Two unequal rooms joined by two doors

The hard box 0 < x < 5, 0 < y < 4 has a thin hard wall at x = 3, open for 0 < y < 1 and 2 < y < 3. Bound the lowest levels of the continuum −∇².

Bounds, including those on the lowest level's shift, are rounded outwards (lower ones down, upper ones up). Gaps, percentages and the shift come from the printed numbers.

Without the wall, the first levels are 41π²/400 = 1.012 and 89π²/400 = 2.196. With the doors shut, the first is 25π²/144 = 1.713473. At energy E, the mode sin qy with q = mπ/4 has κ = √(q² − E), and with unit value at the wall and zero at both ends, its slope drops there by D = κ(coth 3κ + coth 2κ).

Weinstein's method lowers the levels by relaxing ψ = 0 on the wall to the single condition ∫gψ dy = 0. Take g = 7 on (1, 1.25), 5 on (1.25, 1.75), 12 on (1.75, 2), 10 on (3, 3.25) and 2 on (3.25, 4), so that G = ∫g sin qy dy = [7 cos(q) − 2 cos(5q/4) + 7 cos(7q/4) − 12 cos(2q) + 10 cos(3q) − 8 cos(13q/4) − 2 cos(4q)]/q. At E = 1.61:

m | κ | D | G | G²/D ≤
1 | 0.99657i | −6.959 | 8.639 | −10.72
2 | 0.9260 | 1.906 | 0.787 | 0.33
3 | 1.9854 | 3.972 | 0.269 | 0.02
4 | 2.874 | 5.748 | −6.041 | 6.35
5 | 3.7163 | 7.433 | 0.434 | 0.03
6 | 4.5383 | 9.077 | 2.730 | 0.83
7 | 5.349 | 10.70 | −2.382 | 0.54
8 | 6.154 | 12.31 | 0.477 | 0.02
9 | 6.954 | 13.91 | 1.818 | 0.24
10 | 7.751 | 15.50 | 0.909 | 0.06

The later terms add at most 1.82, for a total of at most −0.48. A negative total means that the constraint removes the one level below E, so λ₁ ≥ 1.61. From above, let ψ solve −∇²ψ = Eψ in each room. Across the doors it is piecewise linear, with 0 at the ends and 1 at 0.5 and 3 at 2.5. Its transform is F = [4 sin(q/2) − 2 sin(q) − 6 sin(2q) + 12 sin(5q/2) − 6 sin(3q)]/q². At E = 1.66:

m | κ | D | F | F²D ≤
1 | 1.021347i | −13.665 | 1.5570 | −33.12
2 | 0.8986 | 1.856 | −0.671 | 0.84
3 | 1.9727 | 3.947 | −0.100 | 0.04
4 | 2.86524 | 5.731 | 1.6211 | 15.07
5 | 3.7096 | 7.419 | −0.080 | 0.05
6 | 4.533 | 9.066 | −0.435 | 1.72
7 | 5.345 | 10.69 | 0.803 | 6.90
9 | 6.950 | 13.90 | −0.486 | 3.29
10 | 7.7476 | 15.495 | 0.1566 | 0.38
11 | 8.543 | 17.09 | 0.017 | 0.01

The modes that the table skips have F = 0. The later terms add at most 1.44, for a total of at most −3.38. This has the sign of ∫|∇ψ|² − Eψ², so λ₁ ≤ 1.66. With several functions of each kind the sums become matrices, whose negative eigenvalues count the levels. The first row below starts afresh, with a constant g on each piece of wall and a single hat function in each door, and later rows subdivide these, most finely near the wall's tips.

functions g, ψ | λ₁ | λ₂ | λ₃ | λ₄ | λ₁'s gap/shift | time
2, 2 | 1.582 to 1.654 | 2.67 to 2.89 | 3.36 to 3.51 | 4.28 to 4.67 | 83% | 0.1 s
7, 5 | 1.615 to 1.639 | 2.776 to 2.842 | 3.460 to 3.486 | 4.523 to 4.608 | 28% | 0.2 s
14, 12 | 1.6236 to 1.6296 | 2.799 to 2.816 | 3.469 to 3.476 | 4.555 to 4.576 | 6.9% | 0.2 s
31, 29 | 1.62629 to 1.62675 | 2.806 to 2.809 | 3.471 to 3.473 | 4.564 to 4.567 | 0.53% | 0.5 s

The shift of λ₁ from the shut room is 0.08672 to 0.08719, and the table divides by the first. That is 12% of what removing the wall would give, with 50% of it open.